Building the Kantorovich potential of five electrons on 10 sites of a triangular lattice

A finite lattice model has five electrons, at most two per site. Along two unit vectors at 60°, the sites are A (3,0), B (0,1), C (1,1), D (2,1), E (3,1), F (1,2), G (2,2), H (0,3), J (2,3), K (1,4):

       A
  B C D E
     F G
    H   J
       K

The softened Coulomb pair energy 120/(r + 2) is rounded to w = 40, 32, 30, 26, 24, 22, 21 at squared distances r² = 1, 3, 4, 7, 9, 12, 13. A pair on one site has w = 60. The mean occupations are ρ = A 0.85, B 0.35, C 0.45, D 0.6, E 0.75, F 0.4, G 0.5, H 0.3, J 0.45, K 0.35. A plan is a mixture of configurations (lists of occupied sites) with these means, and V is the least mean repulsion of any plan. No quantum state with these occupations has less.

The pair energies are
   A  B  C  D  E  F  G  H  J  K
A 60 26 32 40 40 30 32 24 26 22
B    60 40 30 24 32 26 30 22 21
C       60 40 30 40 32 32 26 24
D          60 40 40 40 30 30 26
E             60 32 40 26 32 26
F                60 40 40 32 30
G                   60 32 40 32
H                      60 30 32
J                         60 40
K                            60

Given any potential u on the sites, call a configuration's repulsion minus its sum of u its net energy. If c is the lowest of the 1452 net energies, averaging gives V ≥ c + Σ u_i ρ_i. Start from the Hartree potential Σ_j w_ij ρ_j, rounded: u = A 183, B 149, C 176, D 196, E 189, F 184, G 190, H 158, J 166, K 149. The lowest is ACEFJ, with c = 320 − 183 − 176 − 189 − 184 − 166 = −578, so V ≥ −578 + 889.1 = 311.1.

If every lowest configuration has at most k electrons in a set S, but ρ(S) > k, raising u on S by δ gains δ(ρ(S) − k), until a fuller configuration ties. Each step scans many sets for an S with a large gain. It lists the configurations that are lowest, then one that ties with them soonest and its present net energy.
1. S = BDH has ρ = 1.25 but gets none from ACEFJ. ACEGH has 1 there, at 320 − 183 − 176 − 189 − 190 − 158 = −576, so δ = 2. Now u = (183, 151, 176, 198, 189, 184, 190, 160, 166, 149), c = −578, V ≥ 313.6.
2. S = BCDFGHJK has ρ = 3.4 but gets 3 from ACEFJ, ACEGH, ADEFJ, ADEHJ. ABDGJ has 4 there, at 312 − 183 − 151 − 198 − 190 − 166 = −576, so δ = 2. Now u = (183, 153, 178, 200, 189, 186, 192, 162, 168, 151), c = −584, V ≥ 314.4.
3. S = BCDEFGHJK has ρ = 4.15 but gets 4 from ABDGJ, ABDGK, ACDGK, ACEFJ, ACEGH, ADEFJ, ADEHJ. BDEFJ has 5 there, at 314 − 153 − 200 − 189 − 186 − 168 = −582, so δ = 2. Now u = (183, 155, 180, 202, 191, 188, 194, 164, 170, 153), c = −592, V ≥ 314.7.
4. S = EK has ρ = 1.1 but gets at most 1 from ABDGJ, ABDGK, ACDGK, ACEFJ, ACEGH, ADEFJ, ADEHJ, BDEFJ. ACEGK has 2 there, at 310 − 183 − 180 − 191 − 194 − 153 = −591, so δ = 1. Now u = (183, 155, 180, 202, 192, 188, 194, 164, 170, 154), c = −593, V ≥ 314.8.

The lowest configurations can now be mixed into ρ, and such a plan attains the bound:
probability | configuration | repulsion | sum of u
0.2 | ABDGK | 26 + 40 + 32 + 22 + 30 + 26 + 21 + 40 + 26 + 32 = 295 | 888
0.2 | ACEGH | 32 + 40 + 32 + 24 + 30 + 32 + 32 + 40 + 26 + 32 = 320 | 913
0.15 | ACEFJ | 32 + 40 + 30 + 26 + 30 + 40 + 26 + 32 + 32 + 32 = 320 | 913
0.15 | BDEFJ | 30 + 24 + 32 + 22 + 40 + 40 + 30 + 32 + 32 + 32 = 314 | 907
0.1 | ADEHJ | 40 + 40 + 24 + 26 + 40 + 30 + 30 + 26 + 32 + 30 = 318 | 911
0.05 | ACDGK | 32 + 40 + 32 + 22 + 40 + 32 + 24 + 40 + 26 + 32 = 320 | 913
0.05 | ACEGK | 32 + 40 + 32 + 22 + 30 + 32 + 24 + 40 + 26 + 32 = 310 | 903
0.05 | ADEFJ | 40 + 40 + 30 + 26 + 40 + 40 + 30 + 32 + 32 + 32 = 342 | 935
0.05 | ADEFK | 40 + 40 + 30 + 22 + 40 + 40 + 26 + 32 + 26 + 30 = 326 | 919
Hence V = 0.2·295 + 0.2·320 + 0.15·320 + 0.15·314 + 0.1·318 + 0.05·320 + 0.05·310 + 0.05·342 + 0.05·326 = 314.8, which is 129.65 below the mean field, ½Σ_ij w_ij ρ_i ρ_j ≈ 444.45. Relative to that 129.65, the gap was 2.9% initially, 0.93% after step 1, 0.31% after step 2 and 0.077% after step 3.

Other starting points would have given:
trial potential | u, rounded | lowest | V ≥ | gap
zero | 0, 0, 0, 0, 0, 0, 0, 0, 0, 0 | ABEHK | 271 | 34%
the Fermi–Amaldi potential, 4/5 of Σ_j w_ij ρ_j | 146, 119, 141, 157, 151, 147, 152, 126, 133, 119 | ABEFJ | 310.75 | 3.1%
the potential of ρ less the one unit of charge nearest the site (its own first) | 126, 104, 127, 144, 134, 136, 140, 114, 117, 103 | ABDGK | 312.85 | 1.5%